Casimir inequalities for a spin-(½, ½, ½, 1) Heisenberg strip with four sites, one pentagon and two hexagons per cell

Each cell n ∈ ℤ has spins aₙ, bₙ, cₙ and dₙ of lengths ½, ½, ½ and 1 (ħ = 1), and

H = Σₙ [aₙ·cₙ + aₙ·dₙ + dₙ·cₙ₊₁ + bₙ·aₙ₊₁ + cₙ·bₙ₊₁ + bₙ·bₙ₊₁].

Bound the ground-state energy per cell, e, in exact rationals by adding angular momenta.

Bounds and percentage ranges are rounded outwards (lower ends down, upper ends up), but a fraction's decimal after ≈ is rounded to the nearest. The gap and percentages come from the printed bounds.

Averaged over n, let x = ⟨aₙ·cₙ⟩, y = ⟨aₙ·dₙ + dₙ·cₙ₊₁⟩/2, z = ⟨bₙ·aₙ₊₁ + cₙ·bₙ₊₁⟩/2 and u = ⟨bₙ·bₙ₊₁⟩, so that e = x + 2y + 2z + u. A block here is two groups of spins, with one coupling inside each and one between them. The pairs in a group of total length A add up to [A(A + 1) − Σs(s + 1)]/2, and groups of lengths A ≥ B have a scalar product in [−B(A + 1), AB]. A block's lowest level, averaged over its images under the lattice's symmetries, is a linear inequality on the means, and a linear program combines these.

Single bonds give x ≥ −3/4, y ≥ −1, z ≥ −3/4 and u ≥ −3/4, so e ≥ −3/4 − 2 − 3/2 − 3/4 = −5.

Blocks of three spins:
- a₁·(c₁ + d₁) ≥ −½×(3/2 + 1), so x + y ≥ −5/4 (the last optimum had −7/4).
- a₂·(b₁ + d₂) ≥ −½×(3/2 + 1), so y + z ≥ −5/4 (was −7/4).
- b₂·(c₁ + a₃) ≥ −½×(1 + 1), so z ≥ −1/2 (was −3/4).
- b₂·(b₁ + b₃) ≥ −½×(1 + 1), so u ≥ −1/2 (was −3/4).
Then e = (x + y) + (y + z) + z + u ≥ −5/4 − 5/4 − 1/2 − 1/2 = −7/2 = −3.5. An optimal point is x = −1/2, y = −3/4, z = −1/2, u = −1/2.

Blocks of four spins:
- a₂·(b₁ + c₂ + d₂) ≥ −½×(2 + 1), so x + y + z ≥ −3/2 (was −7/4).
- b₂·(b₁ + c₁ + b₃) ≥ −½×(3/2 + 1), so z + 2u ≥ −5/4 (was −3/2).
Then e = (1/2)(x + y) + (1/2)(x + y + z) + (y + z) + (1/2)(z + 2u) ≥ −5/8 − 3/4 − 5/4 − 5/8 = −13/4 = −3.25. An optimal point is x = −1/4, y = −1, z = −1/4, u = −1/2. Such blocks of five or six gain nothing in x, y, z and u alone.

Bring in the uncoupled p = ⟨cₙ·dₙ + dₙ·aₙ₊₁⟩/2, q = ⟨aₙ·bₙ₊₁ + bₙ·cₙ₊₁⟩/2, r = ⟨bₙ·dₙ₊₁ + dₙ·bₙ₊₂⟩/2 and t = ⟨bₙ·bₙ₊₂⟩, which must cancel in the end:
- With b₁ + c₂ + d₂ of length 0, 1 or 2, 4 a₂·(b₁ + c₂ + d₂) + b₁·c₂ + b₁·d₂ + c₂·d₂ is at least 0 − 7/4 = −7/4, −4 − 3/4 = −19/4 or −6 + 5/4 = −19/4, so 4x + 4y + 4z + p + q + r ≥ −19/4.
- With b₁ + a₂ of length 0 or 1, −2 b₃·(b₁ + a₂) + b₁·a₂ is at least 0 − 3/4 = −3/4 or −1 + 1/4 = −3/4, so z − 2q − 2t ≥ −3/4.
- (b₁ + b₂ + b₃)² ≥ 3/4 (spin ½ or more) puts its three pairs' sum at or above (3/4 − 3×3/4)/2, so 2u + t ≥ −3/4.
- With b₁ + c₂ of length 0 or 1, −d₂·(b₁ + c₂) + b₁·c₂ is at least 0 − 3/4 = −3/4 or −1 + 1/4 = −3/4, so −p + q − r ≥ −3/4.
Then e = (1/4)(4x + 4y + 4z + p + q + r) + (1/4)y + (3/4)(y + z) + (1/4)(z − 2q − 2t) + (1/2)(2u + t) + (1/4)(−p + q − r) ≥ −19/16 − 1/4 − 15/16 − 3/16 − 3/8 − 3/16 = −25/8 = −3.125. An optimal point is x = −1/8, y = −1, z = −1/4, u = −1/2, p = 1/4, q = 0, r = 1/2, t = 1/4.

All two-group blocks of up to six among nine consecutive spins (ordered a₁, b₁, c₁, d₁, a₂, …), with 20 unknowns, give e ≥ −3.0704 from 17 inequalities, a separate certificate that is not printed. The uncoupled p, q, r and t were picked with hindsight, by trying subsets of the means in this program's certificate.

From above, take products of blocks in which two groups at full length are coupled to their least total spin. The projection theorem gives the moments, and a bond between blocks has their product. Periods of 1 and 2 cells were searched.
- Single spins, repeated every two cells: point a₁, b₂, c₂, d₂ up and b₁, c₁, d₁, a₂ down. Then x = −1/4, y = −1/2, z = (2×1/4 − 2×1/4)/4 = 0 and u = −1/4, so e ≤ −3/2 = −1.5.
- Pairs, repeated every two cells: couple b₁ with b₂ to a singlet, so that ⟨b₁·b₂⟩ = −3/4; couple d₁ with c₂ to total spin ½, pointing down, so that ⟨d₁·c₂⟩ = −1, ⟨dᶻ₁⟩ = −2/3 and ⟨cᶻ₂⟩ = 1/6; likewise d₂ with a₂, pointing up; point a₁ up and c₁ down. Then x = (−1/4 − 1/36)/2 = −5/36, y = (−2×1/3 − 2×1)/4 = −2/3, z = 0 and u = (−3/4 + 0)/2 = −3/8, so e ≤ −133/72 ≈ −1.8472.
- Up to five spins, repeated every two cells: couple a₁ + c₂ (spin 1) with d₁ to a singlet, so that, for example, ⟨a₁·d₁⟩ = −1; likewise a₂ + c₃ with d₂; couple b₁ with b₂ to a singlet, so that ⟨b₁·b₂⟩ = −3/4. Then x = 0, y = −1, z = 0 and u = (−3/4 + 0)/2 = −3/8, so e ≤ −19/8 = −2.375.

Numerically, locally translation-invariant density matrices on 10 spins certify e ≥ −2.831 (0.8 s for the best cluster tried), and a matrix-product state of bond dimension 32 certifies e ≤ −2.704 (3 s). The gap between the rational bounds −3.0704 (from all two-group blocks) and −19/8 is 0.695, about 26% of |e| ≈ 2.704. By the numerical bounds, the rational lower bound's own error is 34 to 53% of that gap.

The matrix-product state has x = −0.181, y = −0.893, z = −0.198, u = −0.341, p = 0.236, q = 0.039, r = 0.222 and t = 0.097 (uncertified). Its excess over −25/8, which includes its own error, is the sum of each inequality's slack times its multiplier:

inequality | slack | multiplier | product
4x + 4y + 4z + p + q + r ≥ −19/4 | 0.159 | 1/4 | 0.040
y ≥ −1 | 0.107 | 1/4 | 0.027
y + z ≥ −5/4 | 0.159 | 3/4 | 0.119
z − 2q − 2t ≥ −3/4 | 0.280 | 1/4 | 0.070
2u + t ≥ −3/4 | 0.165 | 1/2 | 0.083
−p + q − r ≥ −3/4 | 0.331 | 1/4 | 0.083

These products, from the rounded means, add up to 0.422.